A dodecomino in the magnetic field B = 1.5

· ■ ■ ■ ·
· ■ ■ ■ ·
■ ■ ■ ■ ■
· · ■ · ·

These unit squares have the origin at the picture's lower left corner. Bound the lowest eigenvalue λ₁ of the continuum (−i∇ − A)², with curl A = B and hard walls.

Bounds, including that on |A|, are rounded outwards (lower ones down, upper ones up). Percentages come from the printed bounds.

The flux is 1.5×12/2π = 2.86 quanta. Take A = B(−0.6y + 1.3, 0.4x − 1).

hull corner | A/B | squared
(4, 4) | (−1.1, 0.6) | 1.57
(1, 4) | (−1.1, −0.6) | 1.57
(0, 2) | (0.1, −1) | 1.01
(0, 1) | (0.7, −1) | 1.49
(2, 0) | (1.3, −0.2) | 1.73
(3, 0) | (1.3, 0.2) | 1.73
(5, 1) | (0.7, 1) | 1.49
(5, 2) | (0.1, 1) | 1.01

So |A| ≤ 1.32B, and by the triangle inequality no √λₙ moves faster than 1.32 per unit of B. If the bound so carried for level n exceeds Ritz value n − 1, Lehmann–Goerisch restores tight lower bounds below n. Each step thus spends at least one level. At B = 0, where Lehmann–Goerisch starts the chain from Liu's bound on a higher level, 2.0645 ≤ λ₁ ≤ 2.0647. Each row carries one bound to the next field, checks it against the Ritz value below it, and encloses λ₁ there.

at the old B | new B | carried bound | Ritz | λ₁
λ₁₇ ≥ 25.52 | 0.28 | (√25.52 − 0.3696)² ≥ 21.92 | λ₁₆ ≤ 21.73 | 2.076 to 2.077
λ₁₅ ≥ 21.27 | 0.44 | (√21.27 − 0.2112)² ≥ 19.36 | λ₁₄ ≤ 19.23 | 2.093 to 2.095
λ₁₂ ≥ 18.74 | 0.66 | (√18.74 − 0.2904)² ≥ 16.31 | λ₁₁ ≤ 16.24 | 2.130 to 2.131
λ₁₁ ≥ 16.18 | 0.78 | (√16.18 − 0.1584)² ≥ 14.93 | λ₁₀ ≤ 14.82 | 2.156 to 2.157
λ₁₀ ≥ 14.76 | 0.82 | (√14.76 − 0.0528)² ≥ 14.35 | λ₉ ≤ 14.26 | 2.166 to 2.167
λ₉ ≥ 14.13 | 0.92 | (√14.13 − 0.132)² ≥ 13.15 | λ₈ ≤ 13.04 | 2.192 to 2.193
λ₈ ≥ 12.98 | 1.07 | (√12.98 − 0.198)² ≥ 11.59 | λ₇ ≤ 11.54 | 2.236 to 2.237
λ₇ ≥ 11.45 | 1.18 | (√11.45 − 0.1452)² ≥ 10.48 | λ₆ ≤ 10.38 | 2.273 to 2.274
λ₆ ≥ 10.28 | 1.22 | (√10.28 − 0.0528)² ≥ 9.944 | λ₅ ≤ 9.757 | 2.287 to 2.288
λ₅ ≥ 9.694 | 1.5 | (√9.694 − 0.3696)² ≥ 7.529 | λ₄ ≤ 7.030 | 2.39886 to 2.39905

After 10 steps with 1716 quintic functions (2.6 s), 2.39886 ≤ λ₁ ≤ 2.39905, a width of 0.057% of the magnetic shift, which is about 2.39905 − 2.0645 = 0.33455. Also 4.194 ≤ λ₂ ≤ 4.196 and 6.679 ≤ λ₃ ≤ 6.686. The Landau bound λ₁ ≥ B reaches 63% of λ₁, and the diamagnetic bound, which is the field-free 2.0645, reaches 86%. Uncertified, the field-free state has the position covariance C ≈ [0.305, 0; 0, 0.329], so its shift B² det C/tr C ≈ 0.356 in the best linear gauge is 1.06 times the true one.